Electrons at fillings 2/11, 3/10 and 4/9 of the n = 2 Landau level, between two metal gates

Spin-polarized electrons on the infinite plane are confined to the n = 2 Landau level, with ν particles per flux quantum. Lengths are in magnetic lengths ℓ, and energies in e²/ℓ. Metal planes lie at distance 1.5 on both sides. The pair potential is v(r) = Σⱼ (−1)ʲ/√(r² + 9j²), summed over all integers j, with transform v̂(k) = 2π tanh(1.5k)/k. The level's form factor is F = 1 − x + (1/8)x², with x = k². We bound ε, the least interaction energy per particle less the uniform mean field, in this projected model.

Bounds are rounded outwards: lower ones and their terms down, and upper ones (the trial states' energies) up. Gaps and percentages come from the printed numbers.

The guiding centres Rⱼ have a structure factor s = ⟨|Σⱼ exp(ik·Rⱼ)|²⟩/N ≥ 0, averaged over angles and without the mean density's peak. Write x = k² and [f] = ∫s f exp(−x/2) dx. A particle has on average aₘ = 2ν − 2(−1)ᵐ + [Lₘ] ≥ 0 partners of relative angular momentum m, with Laguerre's Lₘ(x). The statistics make aₘ = 0 for even m. With U = (1 − x + (1/8)x²)² v̂/(4π), ε = ε₀ + [U]/2, where ε₀ = −½∫U exp(−x/2) dx = −0.24639, rounded down. Since s ≥ 0, any W ≤ U has [W] ≤ [U]. A certificate is a W whose moment the constraints bound from below. Interval arithmetic proves each inequality for all x > 0.

Those are the pair constraints. For three-fermion operators O, ⟨O†O + OO†⟩ ≥ 0 gives matrix conditions on the same unknowns. T2 is for a pair with odd m and a hole with angular momentum j about it, up to some m + j. Its diagonal is aₘ/4 + [ψ] ≥ 1, where ψ = 2(i!/(i + l)!) xˡ Lᵢ⁽ˡ⁾(x)² exp(−x/2), i = min(m, j) and l = |m − j|. T1 is for three particles, up to some total angular momentum, and starts with 3a₁ + a₃ ≥ 16 − 16/(3ν).

ν = 2/11.
W = 0.0852L₀ + 0.0456L₂ + 0.0198L₃ + 0.0664L₄ + 0.0132L₅ = 0.2302 − 0.4822x + 0.6354x²/2 − 0.4174x³/6 + 0.1324x⁴/24 − 0.0132x⁵/120 ≤ U

x | 0.5 | 1.2 | 2 | 5.2 | 7 | 13.3
U | 0.1568 | 0.0002 | 0.0859 | 0.1471 | 0.0030 | 13.20
W | 0.0602 | 2×10⁻⁶ | 0.0648 | 0.1471 | −0.0425 | 13.19

So [W] = 0.3284 − 0.4604ν + 0.0198a₃ + 0.0132a₅, and ε ≥ −0.24639 + 0.12234 = −0.12405.

ν = 3/10. Use T2 for m = 3 and j = 2, with ψ = (2/3)x(3 − 3x + (1/2)x²)² exp(−x/2). The optimum with pair constraints alone violates it, with a₃/4 + [ψ] = 0.790.
W = 0.0846L₀ + 0.0395L₂ + 0.0246L₃ + 0.0677L₄ + 0.0109L₅ + 0.024ψ = 0.2273 − 0.4781x + 0.6285x²/2 − 0.4044x³/6 + 0.1222x⁴/24 − 0.0109x⁵/120 + 0.024ψ ≤ U

x | 0.5 | 1.2 | 2 | 3.8 | 6.8 | 10 | 15
U | 0.1568 | 0.0002 | 0.0859 | 0.2525 | 0.0001 | 1.937 | 25.76
W | 0.0752 | 0.0001 | 0.0792 | 0.2523 | −0.0007 | 1.875 | 25.74

So [W] = 0.3366 − 0.4546ν + 0.0186a₃ + 0.0109a₅ + 0.024(a₃/4 + [ψ] − 1), and ε ≥ −0.24639 + 0.10011 = −0.14628.

ν = 4/9. Use T2 for m = 1 and j = 1, with ψ = 2(1 − x)² exp(−x/2). The optimum with pair constraints alone violates it, with a₁/4 + [ψ] = 0.769.
W = 0.053L₀ + 0.014L₁ + 0.032L₂ + 0.054L₄ + 0.007L₅ + 0.056ψ = 0.16 − 0.329x + 0.426x²/2 − 0.286x³/6 + 0.089x⁴/24 − 0.007x⁵/120 + 0.056ψ ≤ U

x | 0.5 | 1.3 | 2 | 4 | 5.9 | 10 | 15.1
U | 0.1568 | 0.0032 | 0.0859 | 0.2488 | 0.0619 | 1.937 | 26.69
W | 0.0648 | 0.0032 | 0.0713 | 0.2274 | 0.0609 | 1.814 | 26.65

So [W] = 0.292 − 0.32ν + 0.007a₅ + 0.056(a₁/4 + [ψ] − 1), and ε ≥ −0.24639 + 0.07488 = −0.17151.

Upper bounds come from Hartree–Fock states. Uniform occupation gives νε₀, and each density wave adds its direct energy less its exchange. Laughlin's 1/p state has aₘ = 0 for m < p, so its energy is at most the largest that the constraints then allow. One crystal that converged poorly, and one with nearly the same aₘ as another, are left out.

State | ν = 2/11 | ν = 3/10 | ν = 4/9
uniform occupation | −0.0447 | −0.0739 | −0.1095
stripes | −0.0884 (period 6) | −0.1190 (period 6) | −0.1498 (period 6.1)
triangular Wigner crystal | −0.0997 | −0.1046 | −0.1282
triangular crystal of 2-particle bubbles | −0.0861 | −0.1270 | −0.1429
Laughlin fluid | −0.0261 (1/5 with quasiholes) | −0.0433 (1/3 with quasiholes) | –
triangular crystal of 3-particle bubbles | – | −0.1156 | −0.1496
triangular crystal of 4-particle bubbles | – | – | −0.1445
domains of Laughlin's 1/3 and 2/3 | – | – | −0.0712

Optimized lower bounds follow, first from the pair constraints up to a given m, and last with one group of them left out.

Constraints | ν = 2/11 | ν = 3/10 | ν = 4/9 | Time
s ≥ 0 alone | −0.2464 | −0.2464 | −0.2464 | –
m ≤ 1 | −0.2464 | −0.2464 | −0.2464 | 0.09 s
m ≤ 3 | −0.2464 | −0.2464 | −0.2464 | 0.09 s
m ≤ 5 | −0.1240 | −0.1502 | −0.1770 | 0.04 s
m ≤ 7 | −0.1154 | −0.1463 | −0.1768 | 0.05 s
m ≤ 11 | −0.1147 | −0.1459 | −0.1765 | 0.07 s
m ≤ 15 | −0.1146 | −0.1457 | −0.1763 | 0.1 s
m ≤ 19 | −0.1144 | −0.1457 | −0.1763 | 0.1 s
pairs and T1 to 15 | −0.1144 | −0.1457 | −0.1670 | 0.2 s
pairs and T2 to 4 | −0.1144 | −0.1456 | −0.1702 | 0.1 s
pairs and T2 to 10 | −0.1142 | −0.1428 | −0.1663 | 0.3 s
pairs and T1 to 15 and T2 to 16 | −0.1132 | −0.1414 | −0.1631 | 1.2 s
m ≤ 19 without the statistics' zeros | −0.1146 | −0.1462 | −0.1767 | –
m ≤ 19 without aₘ ≥ 0 | −0.1450 | −0.1597 | −0.1776 | –

With gaps relative to the best trial state's gain over uniform occupation:
At ν = 2/11, −0.1132 ≤ ε ≤ −0.0997 (25%); T1 and T2 close 8.2% of the gap that pairs leave.
At ν = 3/10, −0.1414 ≤ ε ≤ −0.1270 (27%); T1 and T2 close 23% of the gap that pairs leave.
At ν = 4/9, −0.1631 ≤ ε ≤ −0.1498 (33%); T1 and T2 close 50% of the gap that pairs leave.

The first amplitudes at the relaxations' optima are uncertified, and 0 means under 0.0005.

m | 1 | 3 | 5 | 7
pseudopotential Vₘ | 0.0866 | 0.0776 | 0.0504 | 0.0188
ν = 2/11: aₘ with pair constraints | 0 | 0 | 0 | 0
with T1 and T2 | 0.001 | 0 | 0 | 0.56
in the best trial state | 0.01 | 0.09 | 0.46 | 1.09
ν = 3/10: aₘ with pair constraints | 0.99 | 0 | 0 | 0.81
with T1 and T2 | 1.05 | 0 | 0 | 2.49
in the best trial state | 1.02 | 0.20 | 0.73 | 1.33
ν = 4/9: aₘ with pair constraints | 1.95 | 0.30 | 0 | 5.12
with T1 and T2 | 1.65 | 0.89 | 0.71 | 2.87
in the best trial state | 1.68 | 1.02 | 1.36 | 1.80